Onsager's bound for 30 line charges in an anisotropic harmonic trap

30 classical line charges (or point vortices) move in a plane, each of charge q = 1. A pair at distance r has the energy −qq′ ln r, and the trap gives each particle (x² + 9y²)/2. Enclose the lowest energy E₀.

Bounds are rounded outwards (lower ones down, upper ones up). Gaps come from the printed bounds.

Onsager's idea is to smear each charge over a disc of radius a. By Newton's theorem that can only lower the repulsions, and it adds the self-energy q²(1/8 − ½ ln a). The result is a charged fluid, whose energy is convex in its density, so it can't lie below the fluid's equilibrium.

The fluid. A uniform ellipse with charge Q = 30 and semi-axes X, Y has the inner field 2Q(x/X, y/Y)/(X + Y). To cancel the trap it needs X(X + Y) = 60 and Y(X + Y) = 20/3. So (X + Y)² = 200/3, X = 7.3485 and Y = 0.8165. Its energy is Q²[3/8 − ½ ln((X + Y)/2)] = 900[3/8 − ¼ ln(50/3)] = −295.5174.

Smearing also raises a particle's trap energy by (5/4)qa². The two costs are least at a² = (1/5)q, when the disc has the fluid's density, and then total q²(3/8 − ½ ln a). So a = 0.4472, and with the unrounded a each particle costs 0.777359. Subtracting 23.3208 gives E₀ ≥ −318.839.

The best of 300 numerical descents gives −318.839 ≤ E₀ ≤ −318.593. Smearing adds 1.500 to each of its second moments Σqx², which the table compares with the fluid's.
axis | fluid's edge | farthest particle | fluid's moment | crystal's | smeared crystal's
x | 7.35 | 6.70 | 405.0 | 403.4 | 404.9
y | 0.82 | 0.41 | 5.000 | 3.511 | 5.011

Overlapping discs account for 9.9% of the gap (uncertified, from unrounded values): 42 pairs within 0.89, the closest at 0.72. The rest is the smeared crystal's energy above the fluid's. Relative to Σq² = 30, the gap is 0.82%. Other shapes, each at its best size, do no better:
smearing | lower bound | gap
hollow rings | −320.29 | 5.7%
Gaussian clouds | −319.418 | 2.8%